Kambe's coupling scheme for a Heisenberg magnet on a graph of six sites and nine bonds

Site i has spin sᵢ and spin vector Sᵢ (ħ = 1). Find the lowest eigenvalue E₀, and the fields h at which the magnetization jumps when −hΣᵢ Sᵢᶻ is added, for
  (a) H = −2S₁·S₂ − 2S₁·S₃ + S₁·S₆ − S₂·S₃ + S₂·S₆ + S₃·S₆ + 3S₄·S₅ + S₄·S₆ + S₅·S₆, with all spins 1/2
  (b) H = S₁·S₂ + S₁·S₃ + 2S₁·S₆ + 4S₂·S₃ + 2S₂·S₆ + 2S₃·S₆ + 2S₄·S₅ + 2S₄·S₆ + 2S₅·S₆, with spin 1 on sites 1, 2, 3, 4 and 5; 1/2 on site 6
  (c) H = −S₁·S₂ − S₁·S₃ + 2S₁·S₆ + 3S₂·S₃ + 2S₂·S₆ + 2S₃·S₆ − S₄·S₅ + 2S₄·S₆ + 2S₅·S₆, with all spins 1/2
  (d) H = 2S₁·S₂ + 2S₁·S₃ + 2S₁·S₆ + S₂·S₃ + 2S₂·S₆ + 2S₃·S₆ − 2S₄·S₅ + 2S₄·S₆ + 2S₅·S₆, with spin 1/2 on sites 1, 2 and 3; 3/2 on sites 4, 5 and 6

(a) Let A = S₂ + S₃, B = S₁ + A, C = S₄ + S₅, D = B + C, S = D + S₆. Then
  H = −S₂·S₃ − 2S₁·A + 3S₄·S₅ + D·S₆ = (1/2)A² − B² + (3/2)C² − (1/2)D² + (1/2)S² − 9/8.
These squares commute, a group of spin p has the square p(p + 1), and only the triangle rule ties their spins. For each spin of each group, keep the least sum of the terms within it, with the spins of its two parts that reach it:
  For A, spin 0 gives 0; 1 gives 1
  For B, spin 1/2 from (1/2, 0) gives −3/4; 3/2 from (1/2, 1) gives 1 − 15/4 = −11/4
  For C, spin 0 gives 0; 1 gives 3
  For D, spin 1/2 from (1/2, 0) gives −3/4 − 3/8 = −9/8; 3/2 from (3/2, 0) gives −11/4 − 15/8 = −37/8; 5/2 from (3/2, 1) gives −11/4 + 3 − 35/8 = −33/8
  For S, spin 0 from (1/2, 1/2) gives −9/8; 1 from (3/2, 1/2) gives −37/8 + 1 = −29/8; 2 from (3/2, 1/2) gives −37/8 + 3 = −13/8; 3 from (5/2, 1/2) gives −33/8 + 6 = 15/8

So E₀ = −29/8 − 9/8 = −19/4, at total spin 1. Minimizing each square separately would give −37/4, 95% too low. The slopes of the lower convex hull of the last line are the fields: the magnetization jumps to 2 at h = 2 and to 3 at h = 7/2.

(b) With the same groups,
  H = 4S₂·S₃ + S₁·A + 2S₄·S₅ + 2D·S₆ = (3/2)A² + (1/2)B² + C² − D² + S² − 55/4.
The least partial sums are
  For A, spin 0 gives 0; 1 gives 3; 2 gives 9
  For B, spin 0 from (1, 1) gives 3; 1 from (1, 0) gives 1; 2 from (1, 1) gives 3 + 3 = 6; 3 from (1, 2) gives 9 + 6 = 15
  For C, spin 0 gives 0; 1 gives 2; 2 gives 6
  For D, spin 0 from (0, 0) gives 3; 1 from (1, 0) gives 1 − 2 = −1; 2 from (1, 1) gives 1 + 2 − 6 = −3; 3 from (1, 2) gives 1 + 6 − 12 = −5; 4 from (2, 2) gives 6 + 6 − 20 = −8; 5 from (3, 2) gives 15 + 6 − 30 = −9
  For S, spin 1/2 from (1, 1/2) gives −1 + 3/4 = −1/4; 3/2 from (2, 1/2) gives −3 + 15/4 = 3/4; 5/2 from (3, 1/2) gives −5 + 35/4 = 15/4; 7/2 from (4, 1/2) gives −8 + 63/4 = 31/4; 9/2 from (5, 1/2) gives −9 + 99/4 = 63/4; 11/2 from (5, 1/2) gives −9 + 143/4 = 107/4

So E₀ = −1/4 − 55/4 = −14, at total spin 1/2. Minimizing each square separately would give −43, 207% too low. The magnetization jumps to 3/2 at h = 1, to 5/2 at h = 3, to 7/2 at h = 4, to 9/2 at h = 8 and to 11/2 at h = 11.

(c) With the same groups,
  H = 3S₂·S₃ − S₁·A − S₄·S₅ + 2D·S₆ = 2A² − (1/2)B² − (1/2)C² − D² + S² − 15/8.
The least partial sums are
  For A, spin 0 gives 0; 1 gives 4
  For B, spin 1/2 from (1/2, 0) gives −3/8; 3/2 from (1/2, 1) gives 4 − 15/8 = 17/8
  For C, spin 0 gives 0; 1 gives −1
  For D, spin 1/2 from (1/2, 1) gives −3/8 − 1 − 3/4 = −17/8; 3/2 from (1/2, 1) gives −3/8 − 1 − 15/4 = −41/8; 5/2 from (3/2, 1) gives 17/8 − 1 − 35/4 = −61/8
  For S, spin 0 from (1/2, 1/2) gives −17/8; 1 from (3/2, 1/2) gives −41/8 + 2 = −25/8; 2 from (5/2, 1/2) gives −61/8 + 6 = −13/8; 3 from (5/2, 1/2) gives −61/8 + 12 = 35/8

So E₀ = −25/8 − 15/8 = −5, at total spin 1. Minimizing each square separately would give −27/2, 170% too low. The magnetization jumps to 2 at h = 3/2 and to 3 at h = 6.

(d) With the same groups,
  H = S₂·S₃ + 2S₁·A − 2S₄·S₅ + 2D·S₆ = −(1/2)A² + B² − C² − D² + S² + 9/4.
The least partial sums are
  For A, spin 0 gives 0; 1 gives −1
  For B, spin 1/2 from (1/2, 1) gives −1 + 3/4 = −1/4; 3/2 from (1/2, 1) gives −1 + 15/4 = 11/4
  For C, spin 0 gives 0; 1 gives −2; 2 gives −6; 3 gives −12
  For D, spin 1/2 from (3/2, 2) gives 11/4 − 6 − 3/4 = −4; 3/2 from (3/2, 3) gives 11/4 − 12 − 15/4 = −13; 5/2 from (1/2, 3) gives −1/4 − 12 − 35/4 = −21; 7/2 from (1/2, 3) gives −1/4 − 12 − 63/4 = −28; 9/2 from (3/2, 3) gives 11/4 − 12 − 99/4 = −34
  For S, spin 0 from (3/2, 3/2) gives −13; 1 from (5/2, 3/2) gives −21 + 2 = −19; 2 from (7/2, 3/2) gives −28 + 6 = −22; 3 from (9/2, 3/2) gives −34 + 12 = −22; 4 from (9/2, 3/2) gives −34 + 20 = −14; 5 from (9/2, 3/2) gives −34 + 30 = −4; 6 from (9/2, 3/2) gives −34 + 42 = 8

So E₀ = −22 + 9/4 = −79/4, at total spin 2 or 3. Minimizing each square separately would give −139/4, 76% too low. The magnetization jumps to 4 at h = 8, to 5 at h = 10 and to 6 at h = 12.